A Landau-level droplet of six spin-polarized fermions at L = 40 with Coulomb repulsion: bounds from smaller clusters

Six spin-polarized fermions in the plane are restricted to one Landau level, with orbitals of angular momentum 0, 1, 2, … and total angular momentum L = 40, which leaves 612 states. A pair of relative angular momentum m (odd) has the energy V_m = (2m − 1)!!/(2m)!!, which is 1/r in the lowest level, scaled. Bound the least interaction energy E.

Bounds are rounded outwards (lower ones down, upper ones up), the certificate's constant down, and the first term of each S(x) up. Gaps come from the printed numbers.

The energy is Σ V_m n_m, where n_m ≥ 0 is the mean number of pairs with that m, so conditions on the n_m bound it from below. The m of the 15 pairs sum to 6/2 times the part of L that isn't in the centre of mass, so Σ m n_m ≤ 6·40/2 = 120, a mean m ≤ 8. The optimum, on the convex hull of V_m, is n₇ = 7.5 and n₉ = 7.5, with V₇ = 429/2048 and V₉ ≈ 0.1855, so E ≥ 7.5·(429/2048) + 7.5·0.1855 → 2.96.

The guiding-centre structure factor at wave number √x is a mean square. Averaged over directions, that says S(x) = 3 exp(x/2) + Σ n_m L_m(x) ≥ 0, with Laguerre's L_m. With the first term rounded up, that optimum has S(0.4) ≈ 3.67 + 7.5·(−0.458) + 7.5·(−0.492) ≈ −3.5. Imposing it at 19 points up to x = 5 gives 3.31, at n₃ ≈ 2.45, n₅ ≈ 6.94, n₁₃ ≈ 3.09 and n₁₅ ≈ 2.52 (rounded afterwards). The rounded certificate is V_m ≥ 0.3675 − 0.0145 m + 0.0316 L_m(0.4) + 0.0896 L_m(0.5) for m = 1, 3, …, 39, so E ≥ 15·0.3675 − 0.0145·120 − 0.0316·3.67 − 0.0896·3.86 ≥ 3.31.

Clusters give another bound. Let e_k(M) be the least energy of k particles with angular momentum M. Any k of the six have the same energy per pair as the whole, and a mean internal M ≤ 40(k − 1)/5, so the lower convex hull of e_k over all M ≤ 40 bounds that energy. Only M near the mean are listed, but the hull also takes in the others, bounded by diagonalization or by the hull for k − 1.
k = 3, mean M ≤ 16: for M = 11 to 21, e₃ ≥ 0.7785, 0.6986, 0.6986, 0.6823, 0.6234, 0.6234, 0.6117, 0.5682, 0.5682, 0.5597, 0.5255. The hull rests on M = 15 and 18, so E ≥ (15/3)·[(2/3)·0.6234 + (1/3)·0.5682] ≥ 3.02.
k = 4, mean M ≤ 24: for M = 19 to 29, e₄ ≥ 1.4733, 1.4423, 1.4038, 1.3289, 1.3289, 1.305, 1.2838, 1.219, 1.219, 1.2018, 1.1857. The hull rests on M = 22 and 26, so E ≥ (15/6)·[(1/2)·1.3289 + (1/2)·1.219] ≥ 3.18.
k = 5, mean M ≤ 32: for M = 27 to 37, e₅ ≥ 2.4924, 2.4533, 2.4124, 2.2875, 2.2875, 2.2562, 2.2183, 2.17, 2.1172, 2.1172, 2.0879. The hull rests on M = 30 and 35, so E ≥ (15/10)·[(3/5)·2.2875 + (2/5)·2.1172] ≥ 3.32.

From above, the best single configuration, in the orbitals 0, 6, 7, 8, 9, 10, has n₁, n₃, …, n₁₅ ≈ 1.36, 3.25, 2.96, 1.40, 0.94, 1.00, 1.37, 1.46 and, from all its unrounded n_m, E ≤ 3.66. Diagonalization gives 0.53, 3.51, 3.42, 1.78, 0.98, 0.93, 1.16, 1.18 and E ≤ 3.47.
bound | largest matrix | E ≥ | gap/3.47 | time
pairs | 1 | 2.96 | 15% | –
pairs and S(x) | 1 | 3.31 | 4.6% | 10 ms
k = 3 | 37 | 3.02 | 13% | 20 ms
k = 4 | 249 | 3.18 | 8.4% | 0.1 s
k = 5 | 674 | 3.32 | 4.3% | 0.7 s

For L = 37 to 42, the best of these methods, rerun at each L, put E in [3.46, 3.68], [3.41, 3.63], [3.36, 3.51], [3.32, 3.47], [3.28, 3.47], [3.24, 3.43].